Twelve s and d bosons between the U(5) and SU(3) limits: the lowest L = 6 level

In the interacting boson model of a nucleus, twelve bosons occupy one s and five d states. With n_d the number of d bosons, d̃_m = (−1)^m d_(−m) and T_k = [d† × d̃] coupled to rank k,
H = 25 n_d − Q·Q + 2 T₄·T₄, Q = d†s + s†d̃ − (√7/2) T₂,
in units of the quadrupole strength. Bound E, the lowest energy with angular momentum L = 6.

Bounds are rounded outwards (lower ones down, upper ones up), and gaps come from the printed numbers. In the pair matrices, diagonal elements are rounded down, and the others away from zero.

Q is a generator of SU(3), and Q·Q = C/2 − 3L(L + 1)/8, with the Casimir C = λ² + μ² + λμ + 3λ + 3μ. Also T₄·T₄ = 18n_d(n_d + 5)/35 − [3τ(τ + 3) + L(L + 1)]/14, with τ the d bosons' seniority. So at L = 6, H = f − 0.5 C, with f = (211/7) n_d + (36/35) n_d² − (3/7) τ(τ + 3) + 9.75, and E is at least the sum of the parts' minima. This L allows τ = 3, 4, 5, 6, 7, … with n_d = τ, τ + 2, …, and f is least at n_d = 3, τ = 3. With C ≤ 24·27 (at λ = 24, μ = 0), E ≥ 14241/140 − 324 ≥ −222.28.

H is also a sum over 66 pairs, once one-body terms are shared among 11 partners. On the pair states (s², d²) of spin 0, (sd, d²) of spin 2 and d² of spin 4, the pair Hamiltonian, rounded so that its lowest eigenvalues can only fall, is [−0.9091, −4.4722; −4.4722, 8.4], [−0.1046, 3.7417; 3.7417, 7.5071] and 3.7571, with lowest eigenvalues ≥ −2.7095, −1.6359 and 3.7571. So E ≥ 66·(−2.7095) ≥ −178.83. Fixing ⟨L·L⟩ = 42 gives −108.87. That optimum is no state, since its unrounded moments give ⟨|d†s − s†d̃|²⟩ ≈ −72 and ⟨T₃·T₃⟩ ≈ −5.0.

Squares of one-body operators can't be negative, so they can be subtracted from H first, as can any multiple of L·L − 42, which vanishes in this sector. The best choice, rounded, is O₁†·O₁ + 0.614 (L·L − 42), with O₁ = −0.26 d†s + 0.47 s†d̃ + 0.12 (√7/2) T₂. The pair matrices become [−0.5799, −3.9257; −3.9257, 15.3937], [−0.3904, 3.6946; 3.6946, 10.8781] and −1.4931, with lowest eigenvalues ≥ −1.4926, −1.4938 and −1.4931. So E ≥ 66·(−1.4938) ≥ −98.60. Unrounded, the bound is −98.53. Reoptimized, it falls to −104.00 without the squares of rank 2, while any other one kind can be left out to these digits.

The lowest L = 6 states of the three symmetry limits, and diagonalization (243 states), give upper bounds. The relaxations' moments are uncertified.
source | bound on E | ⟨n_d⟩ | ⟨n_d²⟩ | ⟨Q·Q⟩ | ⟨T₄·T₄⟩
U(5) vibrator | ≤ −24.27 | 3.00 | 9.00 | 110.25 | 5.49
O(6) γ-soft rotor | ≤ −5.45 | 5.77 | 36.00 | 202.67 | 26.49
SU(3) rotor | ≤ −19.58 | 7.96 | 65.89 | 308.25 | 44.87
diagonalization | ≤ −92.52 | 4.79 | 24.93 | 246.10 | 16.95
with squares (40 ms) | ≥ −98.53 | 3.70 | 24.51 | 222.29 | 15.62
pairs and L·L (20 ms) | ≥ −108.87 | 2.25 | 27.02 | 199.17 | 17.01
So −98.53 ≤ E ≤ −92.52, with the lower bound from the unrounded squares, which aren't printed. Relative to the quadrupole energy 246.10, the gaps are 53% for the separate Casimirs, 6.6% for pairs with ⟨L·L⟩ fixed and 2.4% with squares. Those last two fix only the mean of L·L, and mixing 7/100 of the true L = 24 level into the L = 0 one meets that at the energy (7/100)·247.97 + (93/100)·(−122.31) ≈ −96.39, which no positivity condition could exclude.

Two lower bounds and the upper bound, for even L up to 8:
L | Casimirs | with squares | E ≤
0 | −324.00 | −124.22 | −122.31
2 | −293.15 | −120.57 | −117.72
4 | −259.25 | −112.02 | −107.65
6 | −222.28 | −98.53 | −92.52
8 | −182.26 | −80.10 | −72.57
E(2) − E(0) lies between 1.74 and 6.50, and the ratio [E(4) − E(0)]/[E(2) − E(0)] between 1.87 and 8.43.